The 5pσ level of KF²⁷⁺ at R = 2.5 bohr

An electron in ℝ³ has H = −½Δ − 19/r_A − 9/r_B in atomic units, with A and B fixed 2.5 apart. In ξ = (r_A+r_B)/2.5 and η = (r_B−r_A)/2.5, 5pσ has axial angular momentum m = 0, 3 nodes in ξ and one node in η. We enclose the 5pσ eigenvalue E.

Bounds are rounded outwards (lower ones down, upper ones up). Gaps and percentages come from the printed numbers, unless stated otherwise.

At R = 0 the level is the 5p state of charge 28, at −392/25. 4sσ and 5pσ never cross, so at large R they end at −361/32 (n = 4 on A) and −361/50 (n = 5 on A), 5pσ with parabolic numbers n₁ = 3, n₂ = 1.

With E = −(8/25)p², 2r_Ar_B(H−E) splits into
X = −∂(ξ²−1)∂ + p²(ξ²−1) − 70ξ on ξ > 1 and Y = −∂(1−η²)∂ + p²(1−η²) − 25η on |η| < 1.
Let α be X's fourth eigenvalue, and β Y's second. Both grow with p, and they cancel at the p of 5pσ. So any p and λ with α ≥ λ ≥ −β prove E ≥ −(8/25)p², and the reverse inequalities prove the reverse.

For a lower bound take p = 5.58 and λ = −10, and put ν = 70/2p = 1750/279 and x = 11.16(ξ−1). Expand in Laguerre functions, f = e^(−x/2) Σ cₖLₖ(x). X is the diagonal 22.32(k+1/2) − ν(ν−1) − 70, plus D†D with D = x d/dx + x/2 − 1471/279. D†D is a sum of squares that link neighbouring k. Dropping the squares that reach k ≥ 5 can only lower X + 10. It leaves a diagonal tail ≥ 29.6 and this form, exact in the proof and rounded here:
−81.91c₀² − 59.59c₁² − 37.27c₂² − 14.95c₃² + 7.369c₄² + (5.272c₀ + c₁)² + (4.272c₁ + 2c₂)² + (3.272c₂ + 3c₃)² + (2.272c₃ + 4c₄)².
Gaussian elimination, here and below on the exact form, gives the pivots −54.1 (c₀), −39.8 (c₁), −20.7 (c₂), 3.86 (c₃), 1.98 (c₄). Each negative one counts an eigenvalue under λ, and with 3 negative pivots, α ≥ −10.

On series Σ (2l+1)uₗPₗ(η) of Legendre polynomials, Y − 10 has the form Σ [(2l+1)(l²+l−35)uₗ² + 25(l+1)(uₗ−uₗ₊₁)² + 31.1364(l+1)(l+2)(uₗ−uₗ₊₂)²/(2l+3)]. Dropping the squares that reach l ≥ 9 leaves a tail ≥ 55 and this symmetric 9×9 band matrix:
l | diagonal | to l+1 | to l+2 | pivot
0 | 10.76 | −25 | −20.76 | 10.8
1 | 13.36 | −50 | −37.36 | −44.7
2 | 54.13 | −75 | −53.38 | 230
3 | 120.6 | −100 | −69.19 | 152
4 | 228.3 | −125 | −84.92 | 152
5 | 389.8 | −150 | −100.6 | 168
6 | 617.2 | −175 | −116.2 | 213
7 | 790.6 | −200 | – | 247
8 | 945.2 | – | – | 312
With one negative pivot, β ≥ 10 and E ≥ −(8/25)(5.58)² ≥ −9.97.

For an upper bound keep every square, but set the coefficients with k ≥ 5 or l ≥ 9 to zero, which can only raise α and β. At p = 5.55, λ = −10.2 and ν = 700/111, X + 10.2 gives
−82.16c₀² − 59.96c₁² − 37.76c₂² − 15.56c₃² + 6.637c₄² + (5.306c₀ + c₁)² + (4.306c₁ + 2c₂)² + (3.306c₂ + 3c₃)² + (2.306c₃ + 4c₄)² + (1.306c₄)²,
with pivots −54.0 (c₀), −39.9 (c₁), −21.0 (c₂), 3.45 (c₃), −0.346 (c₄), so α < −10.2. Y − 10.2 gives Σ [(2l+1)(l²+l−35.2)uₗ² + 25(l+1)(uₗ−uₗ₊₁)² + 30.8025(l+1)(l+2)(uₗ−uₗ₊₂)²/(2l+3)]:
l | diagonal | to l+1 | to l+2 | pivot
0 | 10.34 | −25 | −20.54 | 10.3
1 | 12.36 | −50 | −36.96 | −48.1
2 | 52.34 | −75 | −52.80 | 218
3 | 118.0 | −100 | −68.45 | 146
4 | 225.0 | −125 | −84.01 | 144
5 | 385.8 | −150 | −99.52 | 150
6 | 612.4 | −175 | −115.0 | 147
7 | 917.0 | −200 | – | 63.2
8 | 1312 | – | – | −2213
With 2 negative pivots, β < 10.2 and E < −9.85.

Keeping N Laguerre and L Legendre terms, and tuning p, gives these bounds on E. The spreads are the distances between the two bounds on α, and on β, at the true p.
N | L | α spread | β spread | lower | upper | gap/(−E) | time
0 | 0 | – | – | −19.4 | none | – | 4 ms
5 | 3 | 0.2 | 43 | −14.4 | −7.7 | 68% | 8 ms
5 | 5 | 0.2 | 11 | −10.8 | −9.2 | 16% | 6 ms
5 | 7 | 0.2 | 3 | −10.26 | −9.79 | 4.8% | 7 ms
5 | 9 | 0.2 | 0.2 | −9.918 | −9.870 | 0.49% | 7 ms
6 | 11 | 0.0001 | 0.003 | −9.88500 | −9.88463 | 0.0037% | 7 ms
6 | 13 | 0.0001 | 2×10⁻⁵ | −9.884684 | −9.884662 | 0.00022% | 8 ms
8 | 15 | 3×10⁻⁹ | 6×10⁻⁸ | −9.8846706512 | −9.8846706432 | 8.1×10⁻⁸% | 7 ms
The first row, with no squares, solves 14p + 35/p − 1225/p² = 93. With long cuts but one whole group of squares omitted, the bound is −14.3 without 25(1−η) (45% too low), −12.8 without p²(1−η²) (29% too low) and −11.8 without D†D (19% too low).

Uncertified, the eigenfunctions of X and Y for 5pσ have ⟨ξ⟩ = 1.634, ⟨ξ²⟩ = 2.954, ⟨η⟩ = 0.730 and ⟨η²⟩ = 0.570. So ⟨1/r_A⟩ = (4/5)(1.634 + 0.730)/(2.954 − 0.570) = 0.793, ⟨1/r_B⟩ = (4/5)(1.634 − 0.730)/(2.954 − 0.570) = 0.303. Their unrounded values give ⟨−½Δ⟩ = 7.92 and, by the virial theorem, dE/dR = 0.79.

Stretching KF²⁷⁺ in 5pσ, cuts that reach a gap of 0.01% before rounding give:
R | p | N | L | E
1.2 | 2.9 | 6 | 8 | [−11.582, −11.580]
2.5 | 5.6 | 6 | 11 | [−9.8850, −9.8846]
4 | 8.5 | 6 | 13 | [−9.0692, −9.0685]
6 | 12 | 6 | 16 | [−8.5332, −8.5329]
10 | 20 | 6 | 20 | [−8.0507, −8.0504]
20 | 39 | 6 | 27 | [−7.6527, −7.6522]